Bounds on the strength of the ¹A₁ → ¹B₂ line of H₂NC⁺

H₂NC⁺ is planar (yz), with N–C in that order along the twofold axis z. It has N–H = 1.05 Å, N–C = 1.24 Å and ∠HNC = 121°. Ĥ is the Coulomb Hamiltonian of 8 electrons (6 more are frozen) in 9 orbitals: 4a₁² 1b₂² 1b₁² 5a₁² of Hartree–Fock (RHF) in cc-pVDZ, and the 5 virtual combinations closest to the STO-3G space. Its rounded integrals define a finite-basis problem, not the continuum one. Energies are in mEh, with totals counted from E(RHF) = −93.105 Eh. The Fock levels are 4a₁ −1164 (58% on N), 1b₂ −1046 (62% on N), 1b₁ −846 (72% on N), 5a₁ −816 (92% on C), 2b₂ −180 (87% on C), 2b₁ −83 (73% on C), 6a₁ 168 (64% on H), 3b₂ 299 (55% on H) and 7a₁ 568 (56% on C). Percentages are uncertified weights of orbitals on sets of like atoms and, below, of vectors in excitations i → a of the RHF determinant (only the largest are listed). The active orbitals are then relaxed to minimize the mean energy of the two states below (CASSCF), and keep their names.

ψ₀ is the lowest of 1408 ¹A₁ states and ψ₁ the lowest of 1336 ¹B₂ states (in C₂v), ω above it. Bound T = |⟨ψ₁|Σy|ψ₀⟩|, with the sum over electrons, in bohr, and this component's oscillator strength f = ⅔ωT² (ω in Eh), given sharp floors under the next level of each symmetry. The trial pairs φ₀, φ₁ start from the determinant with RHF's occupations and its best combination of single excitations (rank 0/1), and are improved by configuration interaction up to the given excitation ranks. Bounds are rounded outwards. Widths are taken from the printed bounds; other table entries, intermediate steps and diagnostics use unrounded values.

As an exception, the bounds on f come from the printed ones on T and ω. The sines s₀ and s₁ and the margin e are rounded up, and the percentage after “at least” down.

ψ₁ is 92% 5a₁ → 2b₂. The second levels, rounded down and proved by untimed Cholesky factorizations, are β = 318 for ¹A₁ (66% 5a₁² → 2b₂²) and 396 for ¹B₂ (85% 1b₁ 5a₁ → 2b₂ 2b₁). Filling the highest eigenvalues of y in these orbitals, 1.63, 0.94, 0.11 and 0, with 8 electrons gives ‖Σy‖ ≤ 5.4.

A trial state with mean energy E and spread σ is within an angle tan θ ≤ σ/(β − E) of its target; call the resulting sines s₀ and s₁. Let t = |⟨φ₁|Σy|φ₀⟩|, and let Δ_j = √(‖Σy φ_j‖² − t²) be the size of whatever else the operator makes of φ_j. Splitting each ψ along and across its φ, Cauchy–Schwarz puts T within e = s₁Δ₀ + s₀Δ₁ + s₀s₁‖Σy‖ of t cos θ₀ cos θ₁.

At rank 4/5, tan θ₀ ≤ 31.58/(318 + 105.56) and tan θ₁ ≤ 20.26/(396 − 87.82), so s₀ = 0.0744 and s₁ = 0.0656. There t = 0.4897, Δ₀ = 1.57 (42% 1b₂ → 6a₁ and 34% 4a₁ → 2b₂) and Δ₁ = 1.61 (41% 1b₂ 5a₁ → 2b₂ 6a₁ and 16% 5a₁² → 2b₂²). So e = 0.0656×1.57 + 0.0744×1.61 + 0.0744×0.0656×5.4 ≈ 0.250, and T lies between 0.9951×0.4897 − e and 0.4897 + e, in [0.23, 0.74]. Temple's corrections σ²/(β − E) are 2.35 and 1.33, which put ω in [192.0, 195.8] about E₁ − E₀ = 193.37.
trial pair | dimensions | ms | t | Δ₀ | Δ₁ | s₀ | s₁ | T | ω | f
rank 0/1 | 1/6 | 0.6 | 0.6304 | 1.68 | 1.71 | 0.829 | 0.921 | [0, 7.8] | [−883, 876] | ≤ 36
rank 2/3 | 73/274 | 7 | 0.5118 | 1.58 | 1.62 | 0.345 | 0.408 | [0, 2.5] | [131, 248] | [0, 1.1]
rank 3/4 | 289/692 | 58 | 0.5053 | 1.58 | 1.61 | 0.299 | 0.302 | [0, 2.0] | [160, 232] | [0, 0.62]
rank 4/5 | 737/1096 | 260 | 0.4897 | 1.57 | 1.61 | 0.0744 | 0.0656 | [0.23, 0.74] | [192.0, 195.8] | [0.006, 0.072]
rank 5/6 | 1144/1288 | 590 | 0.4894 | 1.57 | 1.61 | 0.0481 | 0.0311 | [0.35, 0.63] | [193.1, 194.5] | [0.015, 0.052]
rank 6/7 | 1357/1332 | 950 | 0.4888 | 1.57 | 1.61 | 0.00720 | 0.00391 | [0.470, 0.507] | [193.507, 193.535] | [0.0284, 0.0332]

At rank 6/7, 65% of e comes from the lower state's angle alone; the upper state is 308 below its β, and the lower one 424. T's interval, of first order in the errors, is 7.6% of its middle wide, while ω's, of second order, is 0.014%. This space has no diffuse or outer correlating orbitals, so the real line can lie far from the model's. The starting pair gives f = 0.0516, at least 55% too high.

Varying N–C, with new orbitals, rank 6/7 gives:
N–C | upper state | s₀ | s₁ | T | ω
1.10 Å | 92% 5a₁ → 2b₂ | 0.00585 | 0.00293 | [0.479, 0.509] | [194.736, 194.755]
1.24 Å | 92% 5a₁ → 2b₂ | 0.00720 | 0.00391 | [0.470, 0.507] | [193.507, 193.535]
1.50 Å | 91% 5a₁ → 2b₂ | 0.0121 | 0.00606 | [0.362, 0.420] | [181.895, 181.952]
1.70 Å | 88% 5a₁ → 2b₂ | 0.0230 | 0.00665 | [0.228, 0.320] | [168.22, 168.36]
2.00 Å | 69% 5a₁ → 2b₂ and 11% 5a₁² → 2b₂ 6a₁ | 0.0497 | 0.00854 | [0.03, 0.21] | [143.77, 144.20]

The energy ω falls at each step from 1.10 Å to 2.00 Å.